Anticommuting sets for the Majorana–Hubbard model on a graph of six sites and ten bonds

The γᵢ are Hermitian, with γᵢγⱼ + γⱼγᵢ = 2δᵢⱼ, and act on 8 states, of both fermion parities. A string is a Hermitian product such as iγ₁γ₂, and squares to 1. Enclose the lowest eigenvalue E₀ of
  (a) H = iγ₁γ₂ + iγ₁γ₃ + iγ₁γ₄ + iγ₂γ₃ + iγ₂γ₄ + iγ₃γ₅ + iγ₃γ₆ + iγ₄γ₅ + iγ₄γ₆ + iγ₅γ₆ + γ₁γ₃γ₄γ₅ + γ₁γ₃γ₄γ₆ + γ₂γ₃γ₄γ₅ + γ₂γ₃γ₄γ₆
  (b) H = iγ₁γ₂ + 3iγ₁γ₃ + 3iγ₁γ₄ + 3iγ₂γ₃ + 3iγ₂γ₄ + 2iγ₃γ₅ + iγ₃γ₆ + 2iγ₄γ₅ + iγ₄γ₆ + 3iγ₅γ₆ + γ₁γ₃γ₄γ₅ + 2γ₁γ₃γ₄γ₆ + γ₂γ₃γ₄γ₅ + 2γ₂γ₃γ₄γ₆

Bounds are rounded outwards (lower ones down, upper ones up). Percentages come from the rounded numbers as printed.

(a) Giving each term its own lowest eigenvalue, E₀ ≥ −14. These terms anticommute:
  iγ₁γ₂ with iγ₁γ₃, iγ₁γ₄, iγ₂γ₃, iγ₂γ₄, γ₁γ₃γ₄γ₅, γ₁γ₃γ₄γ₆, γ₂γ₃γ₄γ₅, γ₂γ₃γ₄γ₆
  iγ₁γ₃ with iγ₁γ₄, iγ₂γ₃, iγ₃γ₅, iγ₃γ₆, γ₂γ₃γ₄γ₅, γ₂γ₃γ₄γ₆
  iγ₁γ₄ with iγ₂γ₄, iγ₄γ₅, iγ₄γ₆, γ₂γ₃γ₄γ₅, γ₂γ₃γ₄γ₆
  iγ₂γ₃ with iγ₂γ₄, iγ₃γ₅, iγ₃γ₆, γ₁γ₃γ₄γ₅, γ₁γ₃γ₄γ₆
  iγ₂γ₄ with iγ₄γ₅, iγ₄γ₆, γ₁γ₃γ₄γ₅, γ₁γ₃γ₄γ₆
  iγ₃γ₅ with iγ₃γ₆, iγ₄γ₅, iγ₅γ₆, γ₁γ₃γ₄γ₆, γ₂γ₃γ₄γ₆
  iγ₃γ₆ with iγ₄γ₆, iγ₅γ₆, γ₁γ₃γ₄γ₅, γ₂γ₃γ₄γ₅
  iγ₄γ₅ with iγ₄γ₆, iγ₅γ₆, γ₁γ₃γ₄γ₆, γ₂γ₃γ₄γ₆
  iγ₄γ₆ with iγ₅γ₆, γ₁γ₃γ₄γ₅, γ₂γ₃γ₄γ₅
  iγ₅γ₆ with γ₁γ₃γ₄γ₅, γ₁γ₃γ₄γ₆, γ₂γ₃γ₄γ₅, γ₂γ₃γ₄γ₆
  γ₁γ₃γ₄γ₅ with γ₁γ₃γ₄γ₆, γ₂γ₃γ₄γ₅
  γ₁γ₃γ₄γ₆ with γ₂γ₃γ₄γ₆
  γ₂γ₃γ₄γ₅ with γ₂γ₃γ₄γ₆
A sum Σ aP of mutually anticommuting strings squares to Σ a², so it is at least −√(Σ a²). Splitting the terms into such groups,
  iγ₁γ₂ + iγ₁γ₃ + iγ₂γ₃ ≥ −√(1 + 1 + 1) = −√3
  iγ₁γ₄ + iγ₂γ₄ ≥ −√(1 + 1) = −√2
  iγ₃γ₅ + iγ₄γ₅ + γ₁γ₃γ₄γ₆ + γ₂γ₃γ₄γ₆ ≥ −√(1 + 1 + 1 + 1) = −2
  γ₁γ₃γ₄γ₅ + γ₂γ₃γ₄γ₅ + iγ₃γ₆ + iγ₄γ₆ + iγ₅γ₆ ≥ −√(1 + 1 + 1 + 1 + 1) = −√5
and E₀ ≥ −2 − √2 − √3 − √5 ≥ −7.3824.

Putting a = ⟨P⟩ gives Σ⟨P⟩² ≤ 1 on any such set. These inequalities can be added with weights, even where the sets overlap. The weighted sets
  2 × {iγ₁γ₃, iγ₂γ₃, iγ₃γ₅, iγ₃γ₆}
  2 × {iγ₁γ₄, iγ₂γ₄, iγ₄γ₅, iγ₄γ₆}
  3 × {iγ₁γ₂, iγ₂γ₃, iγ₂γ₄, γ₁γ₃γ₄γ₅, γ₁γ₃γ₄γ₆}
  3 × {iγ₁γ₂, iγ₁γ₃, iγ₁γ₄, γ₂γ₃γ₄γ₅, γ₂γ₃γ₄γ₆}
  3 × {iγ₃γ₅, iγ₄γ₅, iγ₅γ₆, γ₁γ₃γ₄γ₆, γ₂γ₃γ₄γ₆}
  3 × {iγ₃γ₆, iγ₄γ₆, iγ₅γ₆, γ₁γ₃γ₄γ₅, γ₂γ₃γ₄γ₅}
add up to 6⟨iγ₁γ₂⟩² + 5⟨iγ₁γ₃⟩² + 5⟨iγ₁γ₄⟩² + 5⟨iγ₂γ₃⟩² + 5⟨iγ₂γ₄⟩² + 5⟨iγ₃γ₅⟩² + 5⟨iγ₃γ₆⟩² + 5⟨iγ₄γ₅⟩² + 5⟨iγ₄γ₆⟩² + 6⟨iγ₅γ₆⟩² + 6⟨γ₁γ₃γ₄γ₅⟩² + 6⟨γ₁γ₃γ₄γ₆⟩² + 6⟨γ₂γ₃γ₄γ₅⟩² + 6⟨γ₂γ₃γ₄γ₆⟩² ≤ 16. By Cauchy–Schwarz, with each squared coupling divided by its coefficient in that sum,
  ⟨H⟩² ≤ 16·(1/6 + 1/5 + 1/5 + 1/5 + 1/5 + 1/5 + 1/5 + 1/5 + 1/5 + 1/6 + 1/6 + 1/6 + 1/6 + 1/6) = 208/5,
so E₀ ≥ −4√65/5 ≥ −6.4499.

For an upper bound, start from the uniform mixture with iγ₂γ₃ = iγ₄γ₆ = −1. With c = cos θ and s = sin θ, U = exp(iθG/2) has U†PU = cP + i·sPG if P anticommutes with G. Apply U in turn for
  G = iγ₅γ₆, c₁ = 21/29, s₁ = −20/29
  G = iγ₁γ₂, c₂ = 21/29, s₂ = −20/29
  G = iγ₁γ₃, c₃ = 12/13, s₃ = 5/13
  G = iγ₄γ₅, c₄ = 12/13, s₄ = 5/13
Only products of the fixed strings have nonzero means in the starting state, so ⟨iγ₁γ₂⟩ = −c₂s₃ = −105/377, ⟨iγ₁γ₃⟩ = s₂ = −20/29, ⟨iγ₁γ₄⟩ = ⟨iγ₂γ₄⟩ = ⟨iγ₃γ₅⟩ = ⟨iγ₃γ₆⟩ = 0, ⟨iγ₂γ₃⟩ = −c₂c₃ = −252/377, ⟨iγ₄γ₅⟩ = s₁ = −20/29, ⟨iγ₄γ₆⟩ = −c₁c₄ = −252/377, ⟨iγ₅γ₆⟩ = −c₁s₄ = −105/377, ⟨γ₁γ₃γ₄γ₅⟩ = −s₁s₂ = −400/841, ⟨γ₁γ₃γ₄γ₆⟩ = c₁s₂c₄ = −5040/10933, ⟨γ₂γ₃γ₄γ₅⟩ = s₁c₂c₃ = −5040/10933, ⟨γ₂γ₃γ₄γ₆⟩ = −c₁c₂c₃c₄ = −63504/142129. This gives ⟨H⟩ = −105/377 − 20/29 − 252/377 − 20/29 − 252/377 − 105/377 − 400/841 − 5040/10933 − 5040/10933 − 63504/142129 ≤ −5.1176.

Hence −6.4499 ≤ E₀ ≤ −5.1176, a gap of 26% of the trial energy's depth below the spectrum's mean (at 0). Numerically (uncertified) E₀ ≈ −5.1775, so the lower bound has 96% of the slack.

(b) Term by term, E₀ ≥ −28. Grouping the terms,
  iγ₁γ₂ + 3iγ₁γ₃ + 3iγ₁γ₄ + γ₂γ₃γ₄γ₅ + 2γ₂γ₃γ₄γ₆ ≥ −√(1 + 9 + 9 + 1 + 4) = −2√6
  3iγ₂γ₃ + 3iγ₂γ₄ + γ₁γ₃γ₄γ₅ + 2γ₁γ₃γ₄γ₆ ≥ −√(9 + 9 + 1 + 4) = −√23
  2iγ₃γ₅ + 2iγ₄γ₅ + 3iγ₅γ₆ ≥ −√(4 + 4 + 9) = −√17
  iγ₃γ₆ + iγ₄γ₆ ≥ −√(1 + 1) = −√2
and E₀ ≥ −√2 − 2√6 − √17 − √23 ≥ −15.2322.

The weighted sets
  3 × {iγ₁γ₃, iγ₂γ₃, iγ₃γ₅, iγ₃γ₆}
  3 × {iγ₁γ₄, iγ₂γ₄, iγ₄γ₅, iγ₄γ₆}
  4 × {iγ₁γ₂, iγ₂γ₃, iγ₂γ₄, γ₁γ₃γ₄γ₅, γ₁γ₃γ₄γ₆}
  4 × {iγ₁γ₂, iγ₁γ₃, iγ₁γ₄, γ₂γ₃γ₄γ₅, γ₂γ₃γ₄γ₆}
  5 × {iγ₃γ₅, iγ₄γ₅, iγ₅γ₆, γ₁γ₃γ₄γ₆, γ₂γ₃γ₄γ₆}
  1 × {iγ₃γ₆, iγ₄γ₆, iγ₅γ₆, γ₁γ₃γ₄γ₅, γ₂γ₃γ₄γ₅}
add up to 8⟨iγ₁γ₂⟩² + 7⟨iγ₁γ₃⟩² + 7⟨iγ₁γ₄⟩² + 7⟨iγ₂γ₃⟩² + 7⟨iγ₂γ₄⟩² + 8⟨iγ₃γ₅⟩² + 4⟨iγ₃γ₆⟩² + 8⟨iγ₄γ₅⟩² + 4⟨iγ₄γ₆⟩² + 6⟨iγ₅γ₆⟩² + 5⟨γ₁γ₃γ₄γ₅⟩² + 9⟨γ₁γ₃γ₄γ₆⟩² + 5⟨γ₂γ₃γ₄γ₅⟩² + 9⟨γ₂γ₃γ₄γ₆⟩² ≤ 20. By Cauchy–Schwarz,
  ⟨H⟩² ≤ 20·(1/8 + 9/7 + 9/7 + 9/7 + 9/7 + 4/8 + 1/4 + 4/8 + 1/4 + 9/6 + 1/5 + 4/9 + 1/5 + 4/9) = 24083/126,
so E₀ ≥ −13.8252.

For an upper bound, start from the state with iγ₁γ₃ = iγ₂γ₄ = iγ₅γ₆ = −1. Apply U in turn for
  G = iγ₄γ₆, c₁ = 15/17, s₁ = 8/17
  G = γ₁γ₂γ₃γ₆, c₂ = 15/17, s₂ = 8/17
  G = iγ₃γ₅, c₃ = 24/25, s₃ = 7/25
  G = iγ₂γ₃, c₄ = 40/41, s₄ = −9/41
Then ⟨iγ₁γ₂⟩ = c₃s₄ = −216/1025, ⟨iγ₁γ₃⟩ = −c₃c₄ = −192/205, ⟨iγ₁γ₄⟩ = ⟨γ₂γ₃γ₄γ₅⟩ = 0, ⟨iγ₂γ₃⟩ = −c₁s₂s₃ = −168/1445, ⟨iγ₂γ₄⟩ = −c₁c₂c₄ + s₁s₃s₄ = −233568/296225, ⟨iγ₃γ₅⟩ = c₁s₂c₃s₄ = −5184/59245, ⟨iγ₃γ₆⟩ = c₁c₂s₃c₄ − s₁s₄ = 3744/11849, ⟨iγ₄γ₅⟩ = −s₁c₃ = −192/425, ⟨iγ₄γ₆⟩ = −c₁s₂ = −120/289, ⟨iγ₅γ₆⟩ = −c₁c₂c₃ = −216/289, ⟨γ₁γ₃γ₄γ₅⟩ = −s₁c₄ − c₁c₂s₃s₄ = −4873/11849, ⟨γ₁γ₃γ₄γ₆⟩ = −c₁s₂c₃c₄ = −4608/11849, ⟨γ₂γ₃γ₄γ₆⟩ = −s₃ = −7/25. This gives ⟨H⟩ = −216/1025 + 3·(−192/205) + 3·(−168/1445) + 3·(−233568/296225) + 2·(−5184/59245) + 3744/11849 + 2·(−192/425) − 120/289 + 3·(−216/289) − 4873/11849 + 2·(−4608/11849) + 2·(−7/25) ≤ −10.9037.

Hence −13.8252 ≤ E₀ ≤ −10.9037, a gap of 27% of the trial energy's depth below the spectrum's mean (at 0). Numerically E₀ ≈ −11.1324, so the lower bound has 92% of the slack. In the numerical ground state the sets have Σ⟨P⟩² ≈ 0.99, 0.99, 1.00, 1.00, 1.00, 1.00. Equality in the bound would need, among other things, ⟨iγ₁γ₄⟩ ≈ −0.62, ⟨iγ₂γ₃⟩ ≈ −0.62 and ⟨iγ₃γ₆⟩ ≈ −0.36, where that state has 0.03, −0.32 and 0.36.